The best order of 8 unequal inverse-square repellers in a linear harmonic trap

8 classical particles move on the x axis: 3 of kind A (charge q = 2, trap energy 0.5x²), 2 of kind B (charge q = 4, trap energy 0.5x²) and 3 of kind C (charge q = 9, trap energy 0.5x²). A pair at distance r adds qq′/r². Find the order in the ground state, and enclose its energy E₀.

Bounds, including the cost of other orders, are rounded outwards (lower ones down, upper ones up), and the closest rival's energy down and its slack up. Percentages come from the printed bounds.

Clusters first. Write each trap energy as kx²/2. The k total 8, so Lagrange's identity bounds the trap energy below by Σ_pairs kk′r²/16, and each pair can be minimized alone.
pair | number | energy | best r | minimum
AA | 3 | (1/16)r² + 4/r² | 2.828 | 1.0000
AB | 6 | (1/16)r² + 8/r² | 3.364 | 1.4142
AC | 9 | (1/16)r² + 18/r² | 4.12 | 2.1213
BB | 1 | (1/16)r² + 16/r² | 4 | 2.0000
BC | 6 | (1/16)r² + 36/r² | 4.899 | 3.0000
CC | 3 | (1/16)r² + 81/r² | 6 | 4.5000
So E₀ ≥ 64.07. The sum of a triple's three such pair energies has the minimum (certified as below) AAA 3.674 (×1), AAB 4.516 (×6), AAC 5.942 (×9), BAB 5.477 (×3), BAC 7.125 (×18), CAC 9.186 (×9), BBC 9.379 (×3), CBC 11.763 (×6), CCC 16.534 (×1). Each pair lies in 6 triples, and dividing the total by 6 gives E₀ ≥ 71.14. The 70 clusters of 4, divided by 15, give 79.07. The 56 clusters of 5, divided by 20, give 86.98.

In a fixed order each pair energy is convex in x′ − x, so it lies above its tangent at trial positions, a constant force 2qq′/r³. The particles then decouple. With G the net force on one from the others, minimizing kx²/2 − Gx gives E ≥ E_trial − Σ (kx − G)²/(2k) for that whole order. Take CBBAAACC at −6.06, −3.52, −1.84, −0.53, 0.51, 1.58, 3.4, 6.47. For each later particle, a row gives the distance, the pair energy and the force on that particle.
C₁ | 2.54, 5.58001, 4.394 | 4.22, 2.02152, 0.958 | 5.53, 0.5886, 0.213 | 6.57, 0.41701, 0.127 | 7.64, 0.30838, 0.081 | 9.46, 0.90511, 0.191 | 12.53, 0.51592, 0.082
B₂ | 1.68, 5.66893, 6.749 | 2.99, 0.89484, 0.599 | 4.03, 0.49258, 0.244 | 5.1, 0.30757, 0.121 | 6.92, 0.75178, 0.217 | 9.99, 0.36072, 0.072
B₃ | 1.31, 4.66173, 7.117 | 2.35, 1.44862, 1.233 | 3.42, 0.68397, 0.4 | 5.24, 1.31111, 0.5 | 8.31, 0.52132, 0.125
A₄ | 1.04, 3.69822, 7.112 | 2.11, 0.89845, 0.852 | 3.93, 1.16543, 0.593 | 7, 0.36735, 0.105
A₅ | 1.07, 3.49375, 6.53 | 2.89, 2.15515, 1.491 | 5.96, 0.50673, 0.17
A₆ | 1.82, 5.43413, 5.972 | 4.89, 0.75276, 0.308
C₇ | 3.07, 8.59426, 5.599
particle | G | kx | slack
C₁ | −6.046 | −6.06 | 9.80×10⁻⁵
B₂ | −3.608 | −3.52 | 0.00387
B₃ | −1.668 | −1.84 | 0.0148
A₄ | −0.733 | −0.53 | 0.0206
A₅ | 0.525 | 0.51 | 0.000113
A₆ | 1.704 | 1.58 | 0.00769
C₇ | 3.365 | 3.4 | 0.000613
C₈ | 6.461 | 6.47 | 4.05×10⁻⁵
The rows' pair energies sum to 10.33655 + 8.47642 + 8.62675 + 6.12945 + 6.15563 + 6.18689 + 8.59426, and the trap adds 54.47895. The minimum for CBBAAACC is therefore in [108.937, 108.985].

trial for CBBAAACC | lower | upper | gap/E₀
equal spacing 1.8 from −6.3, matched to the equilibrium | −577 | 134 | 652%
equilibrium rounded to 0.1 | 106.9 | 109.1 | 2.0%
equilibrium rounded to 0.01 | 108.937 | 108.985 | 0.044%
equilibrium rounded to 0.001 | 108.98381 | 108.98394 | 0.00012%
Measured from the final upper bound, the cluster bounds leave 41%, 35%, 27% and 20%.

The closest rival, CBABAACC, taken at −5.98, −3.44, −2.02, −0.72, 0.55, 1.64, 3.45, 6.52, has the unbalanced forces 0.025, −0.011, −0.007, −0.123, 0.291, −0.26, 0.125, −0.039, so it can't go below its energy less its slack, 109.549 − 0.093 = 109.456. Certifying all 280 orders (up to reflection) at their equilibria, in interval arithmetic, took 0.4 s. The table has the lowest 14 and the highest two.
rank | order | spacings | E, at least
1 | CBBAAACC | 2.54, 1.69, 1.30, 1.04, 1.07, 1.82, 3.07 | 108.98392
2 | CBABAACC | 2.54, 1.42, 1.30, 1.28, 1.08, 1.82, 3.06 | 109.547
3 | CBAAABCC | 2.54, 1.41, 1.06, 1.04, 1.30, 2.13, 3.05 | 109.648
4 | CBAABACC | 2.54, 1.41, 1.07, 1.27, 1.32, 1.83, 3.06 | 109.736
5 | CABAABCC | 2.23, 1.39, 1.30, 1.05, 1.30, 2.13, 3.04 | 111.06
6 | CABBAACC | 2.22, 1.39, 1.57, 1.28, 1.08, 1.82, 3.06 | 111.21
7 | CABABACC | 2.22, 1.39, 1.31, 1.28, 1.31, 1.83, 3.05 | 111.21
8 | CBAAACBC | 2.54, 1.41, 1.06, 1.05, 1.67, 2.11, 2.54 | 111.78
9 | CAABABCC | 2.21, 1.15, 1.29, 1.28, 1.31, 2.13, 3.04 | 111.96
10 | CAABBACC | 2.21, 1.15, 1.29, 1.53, 1.32, 1.83, 3.05 | 112.30
11 | CAAABBCC | 2.21, 1.15, 1.06, 1.26, 1.57, 2.13, 3.03 | 112.48
12 | CACAABBC | 2.27, 1.77, 1.69, 1.06, 1.31, 1.68, 2.53 | 112.60
13 | CBAACABC | 2.53, 1.41, 1.08, 1.63, 1.67, 1.44, 2.53 | 112.98
14 | CABAACBC | 2.22, 1.39, 1.31, 1.06, 1.67, 2.11, 2.54 | 113.28
279 | AACCCBBA | 1.23, 1.61, 2.40, 2.37, 1.90, 1.59, 1.45 | 152.65
280 | AABCCCBA | 1.23, 1.28, 1.88, 2.37, 2.40, 1.97, 1.44 | 153.49
The first equilibrium's energy is at most 108.98393. So 108.98392 ≤ E₀ ≤ 108.98393, and the ground state is CBBAAACC. Any inequivalent order costs at least 0.56 more, about 0.51% of E₀.